The curvature of the energy in N for the spin-1/2 XXZ model on a wheel with six spokes

The bonds ⟨ij⟩ are 1–2, 1–6, 1–7, 2–3, 2–7, 3–4, 3–7, 4–5, 4–7, 5–6, 5–7, 6–7. H = Σ J [Δ SᵢᶻSⱼᶻ − SᵢˣSⱼˣ − SᵢʸSⱼʸ], in the sector whose total Sᶻ is N below its maximum. With E(N) the lowest eigenvalue, is G = E(N + 1) + E(N − 1) − 2E(N) positive?
  (a) N = 2; J = 4; Δ = 1
  (b) N = 2; J = 8 on 1–2, 1–6, 2–3, 3–4, 4–5, 5–6 and 4 elsewhere; Δ = 3

Bounds are rounded outwards (lower ones down, upper ones up). Percentages come from the rounded numbers as printed.

(a) Take N = 1. No off-diagonal element is positive, so by Perron–Frobenius some ground state is nonnegative and has every symmetry. Up to the site permutations (1 2 3 4 5 6) and (1 3)(4 6), the amplitudes (with their weights) are ψ₁ on ↓↑↑↑↑↑↑ (6), ψ₂ on ↑↑↑↑↑↑↓ (1). The weight w counts the configurations that share an amplitude. H is symmetric for the squared norm Σ wψ², and ⟨H⟩ = Σ wψ(Hψ)/Σ wψ². On the amplitudes, H acts as
  (Hψ)₁ = 2ψ₁ − 2ψ₂
  (Hψ)₂ = −12ψ₁
For any positive ψ, the lowest level is a weighted average of the entry-by-entry ratios Hψ/ψ, as the overlap of ψ with that nonnegative ground state shows. So the least ratio is a lower bound (Barta), while ⟨H⟩ is an upper bound. ψ = (1, 3) gives Hψ = (−4, −12), and the ratios are all equal, so E(1) = −4.

Take N = 2. The amplitudes (with their weights) are ψ₁ on ↓↓↑↑↑↑↑ (6), ψ₂ on ↓↑↓↑↑↑↑ (6), ψ₃ on ↓↑↑↓↑↑↑ (3), ψ₄ on ↓↑↑↑↑↑↓ (6). Now
  (Hψ)₁ = 4ψ₁ − 4ψ₂ − 4ψ₄
  (Hψ)₂ = −4ψ₁ − 4ψ₃ − 4ψ₄
  (Hψ)₃ = −8ψ₂ − 4ψ₄
  (Hψ)₄ = −4ψ₁ − 4ψ₂ − 2ψ₃ − 6ψ₄
ψ = (17, 29, 32, 40) gives Hψ = (−208, −356, −392, −488), with ratios of about −12.24, −12.28, −12.25, −12.2. The least gives E(2) ≥ −356/29 ≥ −12.2759, and ⟨H⟩ = (−21216 − 61944 − 37632 − 117120)/(1734 + 5046 + 3072 + 9600) ≤ −12.2307.

Take N = 3. The amplitudes (with their weights) are ψ₁ on ↓↓↓↑↑↑↑ (6), ψ₂ on ↓↓↑↓↑↑↑ (12), ψ₃ on ↓↓↑↑↑↑↓ (6), ψ₄ on ↓↑↓↑↓↑↑ (2), ψ₅ on ↓↑↓↑↑↑↓ (6), ψ₆ on ↓↑↑↓↑↑↓ (3). Now
  (Hψ)₁ = 2ψ₁ − 4ψ₂ − 4ψ₃ − 2ψ₅
  (Hψ)₂ = −2ψ₁ − 6ψ₂ − 2ψ₃ − 2ψ₄ − 2ψ₅ − 2ψ₆
  (Hψ)₃ = −4ψ₁ − 4ψ₂ − 4ψ₅
  (Hψ)₄ = −12ψ₂ − 6ψ₄ − 6ψ₅
  (Hψ)₅ = −2ψ₁ − 4ψ₂ − 4ψ₃ − 2ψ₄ − 4ψ₅ − 4ψ₆
  (Hψ)₆ = −8ψ₂ − 8ψ₅ − 4ψ₆
ψ = (9, 18, 12, 32, 23, 25) gives Hψ = (−148, −310, −200, −546, −394, −428), with ratios of about −16.44, −17.22, −16.67, −17.06, −17.13, −17.12. The least gives E(3) ≥ −155/9 ≥ −17.2223, and ⟨H⟩ = (−7992 − 66960 − 14400 − 34944 − 54372 − 32100)/(486 + 3888 + 864 + 2048 + 3174 + 1875) ≤ −17.0869.

Hence G ≥ −17.2223 − 4 − 2·(−12.2307) = 3.2391 and G ≤ −17.0869 − 4 − 2·(−12.2759) = 3.4649, a range of 6.7% of the uncertified numerical value 3.372. So G > 0, and at any chemical potential μ strictly between −8.2307 and −4.9916, E − μN is lower at N = 2 than at 1 or 3.

(b) Take N = 1. Up to the site permutations (1 2 3 4 5 6) and (1 3)(4 6), the amplitudes (with their weights) are ψ₁ on ↓↑↑↑↑↑↑ (6), ψ₂ on ↑↑↑↑↑↑↓ (1). Now
  (Hψ)₁ = 16ψ₁ − 2ψ₂
  (Hψ)₂ = −12ψ₁ + 18ψ₂
ψ = (1, 2) gives Hψ = (12, 24), and the ratios are all equal, so E(1) = 12.

Take N = 2. The amplitudes (with their weights) are ψ₁ on ↓↓↑↑↑↑↑ (6), ψ₂ on ↓↑↓↑↑↑↑ (6), ψ₃ on ↓↑↑↓↑↑↑ (3), ψ₄ on ↓↑↑↑↑↑↓ (6). Now
  (Hψ)₁ = 18ψ₁ − 8ψ₂ − 4ψ₄
  (Hψ)₂ = −8ψ₁ − 6ψ₂ − 8ψ₃ − 4ψ₄
  (Hψ)₃ = −16ψ₂ − 6ψ₃ − 4ψ₄
  (Hψ)₄ = −4ψ₁ − 4ψ₂ − 2ψ₃ − 8ψ₄
ψ = (8, 28, 35, 17) gives Hψ = (−148, −580, −726, −350), with ratios of about −18.5, −20.71, −20.74, −20.59. The least gives E(2) ≥ −726/35 ≥ −20.7429, and ⟨H⟩ = (−7104 − 97440 − 76230 − 35700)/(384 + 4704 + 3675 + 1734) ≤ −20.6224.

Take N = 3. The amplitudes (with their weights) are ψ₁ on ↓↓↓↑↑↑↑ (6), ψ₂ on ↓↓↑↓↑↑↑ (12), ψ₃ on ↓↓↑↑↑↑↓ (6), ψ₄ on ↓↑↓↑↓↑↑ (2), ψ₅ on ↓↑↓↑↑↑↓ (6), ψ₆ on ↓↑↑↓↑↑↓ (3). Now
  (Hψ)₁ = 12ψ₁ − 8ψ₂ − 4ψ₃ − 2ψ₅
  (Hψ)₂ = −4ψ₁ − 20ψ₂ − 2ψ₃ − 4ψ₄ − 2ψ₅ − 2ψ₆
  (Hψ)₃ = −4ψ₁ − 4ψ₂ + 6ψ₃ − 8ψ₅
  (Hψ)₄ = −24ψ₂ − 36ψ₄ − 6ψ₅
  (Hψ)₅ = −2ψ₁ − 4ψ₂ − 8ψ₃ − 2ψ₄ − 18ψ₅ − 8ψ₆
  (Hψ)₆ = −8ψ₂ − 16ψ₅ − 18ψ₆
ψ = (2, 9, 3, 39, 9, 9) gives Hψ = (−78, −386, −98, −1674, −376, −378), with ratios of about −39, −42.89, −32.67, −42.92, −41.78, −42. The least gives E(3) ≥ −558/13 ≥ −42.9231, and ⟨H⟩ = (−936 − 41688 − 1764 − 130572 − 20304 − 10206)/(24 + 972 + 54 + 3042 + 486 + 243) ≤ −42.6197.

Hence G ≥ −42.9231 + 12 − 2·(−20.6224) = 10.3217 and G ≤ −42.6197 + 12 − 2·(−20.7429) = 10.8661, a range of 5.1% of the numerical value 10.591. So G > 0, and at any chemical potential μ strictly between −32.6224 and −22.3007, E − μN is lower at N = 2 than at 1 or 3.